Using the spin of an open shell in a 2-RDM bound: 5 electrons in 5 orbitals of O=CH···H···CH₂CH=CH₂ with H1 1.33 Å from C2 and 1.32 Å from C5

The reacting complex O=CH···H···CH₂CH=CH₂, with H1 1.33 Å from C2 and 1.32 Å from C5, in a straight line. Bond lengths in Å: C5–C6 1.49. We keep 5 electrons in 5 delocalized ROHF/6-31G orbitals of the doublet, named by their main parts, and freeze the other 34. Filled in the mean field: 1 = σ(C5–C6) + σ(C2–H1–C5), 2 = σ(C5–C6) − σ(C2–H1–C5). Half filled: 3 = sp(C2) − sp(C5). Empty: 4 = σ*(C5–C6), 5 = σ*(C2–H1–C5).

H = Σ h_pq E_pq + ½ Σ (pq|rs)(E_pq E_rs − δ_qr E_ps), where E_pq = a_p†a_q + b_p†b_q, and a and b annihilate up and down electrons. Our bounds are for this finite model, defined by these rounded integrals, with h_pq = h_qp, (pq|rs) = (qp|rs) = (rs|pq) and all others zero. Repulsion integrals under 15 were replaced by their mean field. All energies are in millihartree.
h11 = −2427, h22 = −2171, h33 = −1658, h44 = −1390, h55 = −1346, h12 = −19, h13 = 93, h14 = −147, h15 = −14, h23 = −128, h24 = −52, h25 = −82, h34 = 9, h35 = 170, h45 = −28
(11|11) = 582, (11|22) = 418, (11|33) = 345, (11|44) = 569, (11|55) = 403, (22|22) = 463, (22|33) = 389, (22|44) = 382, (22|55) = 502, (33|33) = 392, (33|44) = 318, (33|55) = 430, (44|44) = 632, (44|55) = 344, (55|55) = 609
(12|12) = 112, (13|13) = 38, (14|14) = 113, (15|15) = 37, (23|23) = 93, (24|24) = 46, (25|25) = 96, (34|34) = 15, (35|35) = 95
(11|12) = 89, (11|13) = −43, (11|14) = 23, (11|15) = 20, (11|23) = 72, (11|34) = −17, (11|35) = −83, (11|45) = 23, (22|12) = −43, (22|14) = 30, (22|15) = −23, (22|25) = 59, (33|12) = −47, (33|14) = 49, (33|15) = 15, (33|23) = −16, (33|24) = 25, (44|12) = 131, (44|13) = −32, (44|15) = 23, (44|23) = 96, (44|25) = −19, (44|35) = −104, (44|45) = 16, (55|12) = −100, (55|13) = −24, (55|14) = 63, (55|15) = −31, (55|24) = 25, (55|25) = 94
(12|14) = −27, (12|15) = 19, (12|23) = 44, (12|24) = −15, (12|25) = −45, (12|35) = −40, (13|14) = −26, (13|23) = −40, (13|35) = 41, (14|15) = 19, (14|23) = 18, (14|24) = 62, (14|35) = −30, (15|25) = −45, (23|35) = −84, (24|34) = 17, (24|35) = −16

How cheaply can we narrow the window on the energy E of the lowest doublet, and how much comes from its spin alone? The variational 2-RDM (two-electron reduced density matrix) lower bound, or bootstrap, is a semidefinite program. Its unknowns are the one- and two-body moments (expectation values), and it minimizes ⟨H⟩ under conditions that the true state meets. The moments that it finds, the minimizer, need not be those of any state. They can be taken real, and averaged over spin rotations. For an open shell, averaging over rotations makes the program smaller but the bound weaker. We start with the sum rules ⟨N⟩ = 5, ⟨E_pq N⟩ = 5⟨E_pq⟩ and ⟨S²⟩ = ¾, and with ⟨O†O⟩ ≥ 0 for every O that removes two electrons (the P condition), adds two (Q) or moves one (G). Our plan from the start is to take the state with Sz = S in place of the average over rotations. In the first step we compare that with some cheap conditions, and then we set a target for the gap. At each later step we try further conditions, going on to larger ones, up to a limit, if none gains much. We shortlist them by their results, and from that list keep the cheapest that meets the target, or else the cheapest that gains at least half as much as the best.

For orbital 1, say, α1 = a1†a1, β1 = b1†b1, α1′ = 1 − α1, n1 = E11, m1 = 2 − n1, S1 is its spin, and s1 and d1 project on single and double occupation. A configuration lists the number of electrons in each orbital. The upper bound comes from a trial state, here the lowest doublet eigenvector, at −7059.472. Its main configurations, with their weights rounded down, are 22100 97.5%, 21101 1.0%, 02120 0.30%, 20102 0.30%, 11120 0.21%, 12101 0.20%. Numbers are computed in floating point unless they are called proved. Proved bounds are rounded outwards. Unproved energies and gains can be off by 1 in their last digit, as we round them so that they add up. Working uses the printed numbers, an expectation value given without working uses the unrounded moments, and a 0 may be a small number rounded.

Step 1. P, Q and G give −7064.421, which leaves a gap of 4.949. We show a few of the moments, rounded, in units of 10⁻⁴. We mostly pick ones that differ a lot from the trial state's, or that a test below depends on.
moment | meaning | trial state | minimizer
d4 | σ*(C5–C6) doubly occupied | 60 | 79
d5 | σ*(C2–H1–C5) doubly occupied | 46 | 94
S1·S3 | spin correlation of orbital 1 and orbital 3 | −11 | 17
S3·S4 | spin correlation of orbital 3 and σ*(C5–C6) | 0 | 23
S4·S5 | spin correlation of σ*(C5–C6) and σ*(C2–H1–C5) | −2 | 2
E51² | a pair from orbital 1 to σ*(C2–H1–C5) | −336 | −692
E52² | a pair from orbital 2 to σ*(C2–H1–C5) | −1093 | −1335
Against the trial state, the minimizer changes the terms of H that move no electrons by +4.69. Among the others, it saves most on moving a pair from orbital 2 to σ*(C2–H1–C5) (−2.32), then a pair from orbital 1 to σ*(C2–H1–C5) (−1.32), then two electrons from orbital 1 to orbital 3 and σ*(C5–C6) (−1.17).

In this step we search separately for inequalities that involve the total spin, and reserve up to two numbered tests for them, even if other kinds of test promise more. To find the other numbered tests, we scan thousands of simple inequalities and equations at the minimizer, and pick a few that it breaks, favouring short ones with a large estimated gain.

(1) While σ*(C5–C6) holds one electron, the other orbitals have spin 0 or 1, to make ½ in all. Then S4·S = ½(S² + S4² − (S − S4)²) is ¾ or −¼. So S4·S ≤ ¾ s4.
⟨S4·S⟩ = ⟨¾ s4 + S1·S4 + S2·S4 + S3·S4 + S4·S5⟩ = ¾(10) + (−1) + 0 + 23 + 2 = 31.5
⟨¾ s4 − S4·S⟩ = ¾(10) − 31.5 = −24, which is impossible. The trial state gives 6. Mixing in 24/30 ≈ 80% of the trial state would repair it, so alone it can close at most that much of the gap.

(2) Let T = S3 + S5, the spin of orbital 3 and σ*(C2–H1–C5), and R = S − T. They must couple to spin ½, so T·S = ½(S² + T² − R²) is 0 if T² = 0, and otherwise has these ranges: T² = ¾, −¼ to ¾; T² = 2, −½ to 1. So T² − T·S ≥ 0.
⟨T·R⟩ = ⟨S1·S3 + S2·S3 + S3·S4 + S1·S5 + S2·S5 + S4·S5⟩ = 17 + (−39) + 23 + 10 + 14 + 2 = 27
With T·S = T² + T·R, ⟨T² − T·S⟩ = ⟨−T·R⟩ = −27, which is impossible. The trial state gives 32. So alone it can close at most 27/59 ≈ 46% of the gap.

(3) The spin of orbital 3 can couple to σ*(C5–C6) only while that holds one electron, and S3·S4 is −¾ in a singlet and ¼ in a triplet. So S3·S4 ≤ ¼ s4.
⟨¼ s4 − S3·S4⟩ = ¼(10) − 23 = −20.5, which is impossible. The trial state gives 2.6.

Erdahl's T1 condition is ⟨O†O + OO†⟩ ≥ 0 for any sum O of products of three annihilators. The three-body terms cancel. T2 is like T1, but for products of a creator followed by two annihilators. Braces limit O to some orbitals. Three sets in braces give the orbitals for each of O's three factors. Doublet or quartet limits O to that spin. We can ask that a few orbitals have a positive reduced density matrix, with only the electron numbers and spins that the other orbitals can complete. Its higher moments are new unknowns, shared with any other condition on those orbitals.
A condition's cost is its number of Lagrange multipliers: one for an equation or inequality, and r(r + 1)/2 for each spin block with r rows, which makes 1000 for P, Q and G. Its least eigenvalue is that of its matrix at the current minimizer, in the moments' units, with a row for each distinct product of operators. Its gain is the rise in the bound when we add it and solve again. A density matrix has a row for each allowed state. Higher moments are chosen to make the least eigenvalue as large as possible, even where kept conditions share them.
Instead of averaging over rotations, we can take the member |ψ⟩ of the multiplet with Sz = S. Its up and down moments are then separate unknowns, the sum rules say that N↑ − 3, N↓ − 2 and S₊ = Σ a_p†b_p annihilate it, and each block has one change in Sz instead of one spin.
To search for good orbitals for a type of condition, we estimate the gains of many choices, solve with up to three of the most promising, and list the best. Other candidates may just take the orbitals of a numbered test. In all we solve with 18 conditions, and list 11.
condition | cost | least eigenvalue | gain
(1) alone | 1 | – | 0.079
(2) alone | 1 | – | 0.195
(1) for every choice of orbitals | 5 | – | 0.111
(2) for every choice of orbitals | 10 | – | 0.271
density matrix of {3,4} | 15 | −11 | 0.183
(3) for every choice of orbitals | 20 | – | 0.260
quartet T2 on {2,3,5} | 45 | −38 | 0.646
doublet T2 on {3,4,5}†{4}{1,2,5} | 171 | −41 | 1.032
T1 on {1,2,3,5} | 220 | −34 | 2.421
T1 on {1,2}{1,3}{1,3,4,5} | 238 | −47 | 1.951
P, Q and G for Sz = S | 2795 | – | 3.755
Taking Sz = S gains most in this table, but we put a low cap on the others' cost. Adding all of T1 instead would gain 4.391 at a cost of 875. As planned, we take Sz = S from now on, and the gap falls to 1.194. We set a target of 0.15.

Step 2. The unit is now 10⁻⁵.
moment | meaning | trial state | minimizer
d4 | σ*(C5–C6) doubly occupied | 604 | 659
n4n5 | electrons in σ*(C5–C6) times electrons in σ*(C2–H1–C5) | 100 | 506
α1 − β1 | spin density of orbital 1 | 151 | 186
α3 − β3 | spin density of orbital 3 | 98143 | 98077
E41E51 | electrons from orbital 1 to σ*(C5–C6) and from orbital 1 to σ*(C2–H1–C5) | −1948 | −3170

The negative eigenvalues of the whole T1 matrix, over spin orbitals, add up to −2397 in those units, with most weight on products of the orbitals 245 (8%), 134 (8%), 124 (8%) and 235 (7%). Those of T2 add up to −12136, led by 4†14 (5%), 2†14 (4%), 3†14 (4%) and 5†14 (3%).

(4) In a doublet, the spins of orbitals 1 and 2 are correlated equally along every axis, since 3 S1z S2z − S1·S2 has spin 2, which can't couple ½ to ½.
⟨3 S1z S2z − S1·S2⟩ = ⟨½ α1′α2′ − ½ β1′α2′ − ½ α1′β2′ + a1†b2†b1a2 + ½ β1′β2′⟩ = ½(46) − ½(246) − ½(266) + 122 + ½(169) = −26.5, which is impossible.

(5) This tests the amplitude for moving two electrons from orbital 2 and σ*(C5–C6) to orbital 1 and σ*(C2–H1–C5) with the T2 operators u = b4†a1a4, v = b3†a2a4 and w = b5†a2a4, writing (u,v) for ⟨u†v + vu†⟩.
(u,u) = ⟨α1α4β4′ + α1′α4′β4⟩ = ⟨α4 − α1′α4 + α1′β4 − α4β4⟩ = 723 − 528 + 470 − 659 = 6
(v,v) = ⟨α2β3′α4 + α2′β3α4′⟩ = ⟨α4 + α2′β3 − α2′α4 − β3α4⟩ = 723 + 40 − 237 − 162 = 364
(w,w) = ⟨α2α4β5′ + α2′α4′β5⟩ = ⟨α4 − α2′α4 + α2′β5 − α4β5⟩ = 723 − 237 + 398 − 77 = 807
(u,v) = ⟨−a2†b4†b3a1⟩ = 73
(u,w) = ⟨−a1†b5†b4a2⟩ = −138
(v,w) = ⟨b5†b3α2′ − b5†b3α4⟩ = −1 − 5 = −6
For O = 6u − v + w, (O,O) = 36(6) + 364 + 807 − 12(73) + 12(−138) − 2(−6) = −1133, which is impossible. The trial state gives 1434.

Spin-resolved P, Q and G count only the part of O|ψ⟩ whose spin equals its Sz = M ≥ 0. With O′ = [S₊, O] and O″ = [S₊, O′], its squared norm is ⟨O†O⟩ − ⟨O′†O′⟩/(2M + 2) + ⟨O″†O″⟩/(2(2M + 2)(2M + 3)). The quadrupole sum rules say that all two-body operators of spin 2 have zero expectation in a doublet.
We solve with 14 conditions, and list 10.
condition | cost | least eigenvalue | gain
(5) with any coefficients | 6 | −30 | 0.015
density matrix of {1,4} | 26 | – | 0.002
quadrupole sum rules | 55 | – | 0.113
T2 on {1,4} | 116 | −1.9 | 0.000
density matrices of all pairs | 260 | – | 0.003
spin-resolved P | 380 | −140 | 0.066
spin-resolved Q | 380 | −184 | 0.072
T2 on {3,4,5}†{4}{1,2} | 384 | −47 | 0.055
T1 on {3}{1,2,4}{1,3,4,5} | 594 | −121 | 0.442
spin-resolved G | 1600 | −252 | 0.290
We keep T1 on {3}{1,2,4}{1,3,4,5}, and the gap falls to 0.752.

Step 3. The unit is now 10⁻⁴.
moment | meaning | trial state | minimizer
m2n4 | holes in orbital 2 times electrons in σ*(C5–C6) | 76 | 101
n4n5 | electrons in σ*(C5–C6) times electrons in σ*(C2–H1–C5) | 10 | 32
α2 − β2 | spin density of orbital 2 | 79 | 83
α3 − β3 | spin density of orbital 3 | 9814 | 9809
E51² | a pair from orbital 1 to σ*(C2–H1–C5) | −336 | −423

The negative eigenvalues of T1 add up to −112, led by 124 (11%), 235 (9%), 145 (8%) and 134 (8%). Those of T2 add up to −548, led by 2†14 (5%), 4†14 (5%), 5†14 (4%) and 1†25 (4%).

We solve with 13 conditions, and list 9.
condition | cost | least eigenvalue | gain
quadrupole sum rules | 55 | – | 0.051
T1 on {1,2,4} | 92 | −1.1 | 0.007
T2 on {1,2} | 116 | 3.2 | 0.000
density matrices of all pairs | 260 | – | 0.000
spin-resolved Q | 380 | −3.9 | 0.025
spin-resolved P | 380 | −1.1 | 0.009
T2 on {1,4,5}†{4}{1,3} | 384 | −1.2 | 0.005
T1 on {2,4}{1,2,5}{1,4,5} | 526 | −3.7 | 0.177
spin-resolved G | 1600 | −6.7 | 0.138
We keep T1 on {2,4}{1,2,5}{1,4,5}, and the gap falls to 0.575.

Step 4. The unit is now 10⁻⁵.
moment | meaning | trial state | minimizer
m1m2 | holes in orbital 1 times holes in orbital 2 | 385 | 571
n4n5 | electrons in σ*(C5–C6) times electrons in σ*(C2–H1–C5) | 100 | 287
α2 − β2 | spin density of orbital 2 | 786 | 826
α3 − β3 | spin density of orbital 3 | 98143 | 98087
E42E43 | electrons from orbital 2 to σ*(C5–C6) and from orbital 3 to σ*(C5–C6) | −935 | −1813
Against the trial state, the minimizer changes the terms of H that move no electrons by +0.74. Among the others, it saves most on moving two electrons from orbitals 2 and 3 to σ*(C5–C6) (−0.30), then two electrons from orbital 1 to orbital 3 and σ*(C5–C6) (−0.22), then a pair from orbital 1 to σ*(C2–H1–C5) (−0.19).

The negative eigenvalues of T1 add up to −950, led by 235 (11%), 134 (10%), 124 (9%) and 114 (7%). Those of T2 add up to −4540, led by 2†14 (5%), 4†14 (4%), 3†14 (4%) and 5†14 (4%).

(6) In a doublet, the spins of σ*(C5–C6) and σ*(C2–H1–C5) are correlated equally along every axis, since 3 S4z S5z − S4·S5 has spin 2, which can't couple ½ to ½.
⟨3 S4z S5z − S4·S5⟩ = ⟨½ α4α5 − ½ β4α5 − ½ α4β5 + a4†b5†b4a5 + ½ β4β5⟩ = ½(104) − ½(107) − ½(53) + 5 + ½(23) = −11.5, which is impossible.

We solve with 20 conditions, and list 12.
condition | cost | least eigenvalue | gain
quadrupole sum rules | 55 | – | 0.037
T1 on {1,2,5} | 92 | −0.31 | 0.000
T2 on {1,2} | 116 | 23 | 0.000
density matrix of {1,2,5} | 205 | – | 0.066
spin-resolved P | 380 | −20 | 0.015
spin-resolved Q | 380 | −19 | 0.022
T1 on {1,3,5}{2,3,5}{2,3,5} | 482 | −24 | 0.123
T1 on {1,2,3,4} | 620 | −52 | 0.192
T1 on {2,4}{1,3,4}{1,2,4,5} | 1422 | −63 | 0.401
T2 on {1,2,5} | 1422 | −8.8 | 0.003
T2 on {2,3,4,5}†{4}{1,2,3} | 1488 | −24 | 0.056
spin-resolved G | 1600 | −52 | 0.097
We keep T1 on {2,4}{1,3,4}{1,2,4,5}, and the gap falls to 0.174.

Step 5.
moment | meaning | trial state | minimizer
m2n4 | holes in orbital 2 times electrons in σ*(C5–C6) | 761 | 844
n4n5 | electrons in σ*(C5–C6) times electrons in σ*(C2–H1–C5) | 100 | 170
α2 − β2 | spin density of orbital 2 | 786 | 800
α3 − β3 | spin density of orbital 3 | 98143 | 98116
E51² | a pair from orbital 1 to σ*(C2–H1–C5) | −3360 | −3567

The negative eigenvalues of T1 add up to −235, led by 235 (9%), 135 (9%), 245 (7%) and 124 (6%). Those of T2 add up to −1096, led by 5†35 (4%), 3†25 (4%), 5†25 (4%) and 2†35 (3%).

(7) In a doublet, the spins of orbital 2 and σ*(C2–H1–C5) are correlated equally along every axis, since 3 S2z S5z − S2·S5 has spin 2, which can't couple ½ to ½.
⟨3 S2z S5z − S2·S5⟩ = ⟨−½ α2′α5 + ½ β2′α5 + ½ α2′β5 + a2†b5†b2a5 − ½ β2′β5⟩ = −½(558) + ½(1122) + ½(373) + (−183) − ½(580) = −4.5, which is impossible.

We solve with 11 conditions, and list 8.
condition | cost | least eigenvalue | gain
quadrupole sum rules | 55 | – | 0.018
T2 on {1,2} | 116 | 40 | 0.000
density matrix of {1,2,4} | 205 | – | 0.000
spin-resolved P | 380 | −6.4 | 0.004
spin-resolved Q | 380 | −5.3 | 0.007
T1 on {1,2,3,5} | 620 | −12 | 0.028
density matrices of {1,2,3}, {1,2,4}, {1,2,5} and {1,3,4} | 820 | – | 0.015
spin-resolved G | 1600 | −29 | 0.032
We keep T1 on {1,2,3,5}, and the gap falls to 0.146.

T2′ extends T2 by letting each of its two squares add its own single annihilators, on any of the same orbitals, to O.
That meets the target. All three spin-resolved conditions and the quadrupole sum rules, in place of our additions, would leave 0.778. Leaving out each addition in turn would lose 0.017, 0.020, 0.263 and 0.028. For comparison, P, Q and G for Sz = S would leave 0.035 with all of T1 at a cost of 2660, or 0.001 with all of T2′ at a cost of 36960.

For the conditions that we kept, the Lagrange multipliers write H as a constant plus terms with nonnegative expectation values (a sum-of-squares certificate, too long to print). Rounding them and the trial state, checking in exact arithmetic and rounding the result outwards proves −7059.619 ≤ E ≤ −7059.472.
Evaluating the certificate in the trial state shows where the remaining gap is, rounded so as to add up: 0.010 in P, 0.009 in Q, 0.046 in G, 0.009 in T1 on {3}{1,2,4}{1,3,4,5}, 0.006 in T1 on {2,4}{1,2,5}{1,4,5}, 0.043 in T1 on {2,4}{1,3,4}{1,2,4,5} and 0.023 in T1 on {1,2,3,5}.